The 5dσ level of ON¹⁴⁺ at R = 0.8 bohr

An electron in ℝ³ has H = −½Δ − 8/r_A − 7/r_B in atomic units, with A and B fixed 0.8 apart. In ξ = (r_A+r_B)/0.8 and η = (r_B−r_A)/0.8, 5dσ has axial angular momentum m = 0, 2 nodes in ξ and 2 nodes in η. We enclose the 5dσ eigenvalue E.

Bounds are rounded outwards (lower ones down, upper ones up). Gaps and percentages come from the printed numbers, unless stated otherwise.

At R = 0 the level is the 5d state of charge 15, at −9/2. 3sσ, 4pσ and 5dσ never cross, so at large R they end at −32/9 (n = 3 on A), −49/18 (n = 3 on B) and −2 (n = 4 on A), 5dσ with parabolic numbers n₁ = 2, n₂ = 1.

With E = −(25/8)p², 2r_Ar_B(H−E) splits into
X = −∂(ξ²−1)∂ + p²(ξ²−1) − 12ξ on ξ > 1 and Y = −∂(1−η²)∂ + p²(1−η²) − 0.8η on |η| < 1.
Let α be X's third eigenvalue, and β Y's third. Both grow with p, and they cancel at the p of 5dσ. So any p and λ with α ≥ λ ≥ −β prove E ≥ −(25/8)p², and the reverse inequalities prove the reverse.

For a lower bound take p = 1.3 and λ = −6.83, and put ν = 12/2p = 60/13 and x = 2.6(ξ−1). Expand in Laguerre functions, f = e^(−x/2) Σ cₖLₖ(x). X is the diagonal 5.2(k+1/2) − ν(ν−1) − 12, plus D†D with D = x d/dx + x/2 − 47/13. D†D is a sum of squares that link neighbouring k. Dropping the squares that reach k ≥ 5 can only lower X + 6.83. It leaves a diagonal tail ≥ 6.74 and this form, exact in the proof and rounded here:
−19.26c₀² − 14.06c₁² − 8.856c₂² − 3.656c₃² + 1.544c₄² + (3.615c₀ + c₁)² + (2.615c₁ + 2c₂)² + (1.615c₂ + 3c₃)² + (0.6154c₃ + 4c₄)².
Gaussian elimination, here and below on the exact form, gives the pivots −6.19 (c₀), −4.10 (c₁), 4.42 (c₂), 0.411 (c₃), 2.80 (c₄). Each negative one counts an eigenvalue under λ, and with 2 negative pivots, α ≥ −6.83.

On series Σ (2l+1)uₗPₗ(η) of Legendre polynomials, Y − 6.83 has the form Σ [(2l+1)(l²+l−7.63)uₗ² + 0.8(l+1)(uₗ−uₗ₊₁)² + 1.69(l+1)(l+2)(uₗ−uₗ₊₂)²/(2l+3)]. Dropping the squares that reach l ≥ 6 leaves a tail ≥ 34.37 and this symmetric 6×6 band matrix:
l | diagonal | to l+1 | to l+2 | pivot
0 | −5.703 | −0.8 | −1.127 | −5.70
1 | −12.46 | −1.6 | −2.028 | −12.3
2 | −0.1262 | −2.4 | −2.897 | 0.265
3 | 41.97 | −3.2 | −3.756 | 24.6
4 | 121.4 | −4 | – | 60.4
5 | 253.8 | – | – | 252
With 2 negative pivots, β ≥ 6.83 and E ≥ −(25/8)(1.3)² ≥ −5.282.

For an upper bound keep every square, but set the coefficients with k ≥ 5 or l ≥ 6 to zero, which can only raise α and β. At p = 1.295, λ = −6.9 and ν = 1200/259, X + 6.9 gives
−19.34c₀² − 14.16c₁² − 8.983c₂² − 3.803c₃² + 1.377c₄² + (3.633c₀ + c₁)² + (2.633c₁ + 2c₂)² + (1.633c₂ + 3c₃)² + (0.6332c₃ + 4c₄)² + (−0.3668c₄)²,
with pivots −6.14 (c₀), −4.08 (c₁), 4.48 (c₂), 0.239 (c₃), −9.28 (c₄), so α < −6.9. Y − 6.9 gives Σ [(2l+1)(l²+l−7.7)uₗ² + 0.8(l+1)(uₗ−uₗ₊₁)² + 1.677025(l+1)(l+2)(uₗ−uₗ₊₂)²/(2l+3)]:
l | diagonal | to l+1 | to l+2 | pivot
0 | −5.782 | −0.8 | −1.118 | −5.78
1 | −12.69 | −1.6 | −2.012 | −12.6
2 | −0.5071 | −2.4 | −2.875 | −0.125
3 | 41.44 | −3.2 | −3.727 | 79.4
4 | 125.3 | −4 | – | 164
5 | 263.2 | – | – | 263
With 3 negative pivots, β < 6.9 and E < −5.240.

Keeping N Laguerre and L Legendre terms, and tuning p, gives these bounds on E. The spreads are the distances between the two bounds on α, and on β, at the true p.
N | L | α spread | β spread | lower | upper | gap/(−E) | time
0 | 0 | – | – | −8.46 | none | – | 4 ms
4 | 4 | 0.08 | 0.6 | −5.48 | −5.24 | 4.6% | 8 ms
5 | 6 | 0.0006 | 0.0006 | −5.27136 | −5.27095 | 0.0078% | 7 ms
6 | 8 | 3×10⁻⁵ | 8×10⁻⁸ | −5.2711170 | −5.2711077 | 0.00018% | 7 ms
8 | 8 | 2×10⁻⁷ | 8×10⁻⁸ | −5.27111437 | −5.27111424 | 2.5×10⁻⁶% | 8 ms
The first row, with no squares, solves 10p + 6/p − 36/p² = 6.8. With long cuts but one whole group of squares omitted, the bound is −7.65 without D†D (45% too low), −5.59 without p²(1−η²) (6.0% too low) and −5.56 without 0.8(1−η) (5.5% too low).

Uncertified, the eigenfunctions of X and Y for 5dσ have ⟨ξ⟩ = 2.505, ⟨ξ²⟩ = 9.481, ⟨η⟩ = −0.025 and ⟨η²⟩ = 0.490. So ⟨1/r_A⟩ = (5/2)(2.505 − 0.025)/(9.481 − 0.490) = 0.690, ⟨1/r_B⟩ = (5/2)(2.505 + 0.025)/(9.481 − 0.490) = 0.703. Their unrounded values give ⟨−½Δ⟩ = 5.17 and, by the virial theorem, dE/dR = 0.13.

Changing the number of η nodes from 2, cuts that reach a gap of 0.01% before rounding give:
level | ξ, η nodes | p | N | L | E
3sσ | 2, 0 | 1.6 | 5 | 5 | [−7.6157, −7.6153]
4pσ | 2, 1 | 1.5 | 4 | 6 | [−6.8498, −6.8496]
5dσ | 2, 2 | 1.3 | 5 | 6 | [−5.2714, −5.2709]
6fσ | 2, 3 | 1.1 | 6 | 6 | [−3.4772, −3.4768]
7gσ | 2, 4 | 0.87 | 9 | 7 | [−2.3729, −2.3728]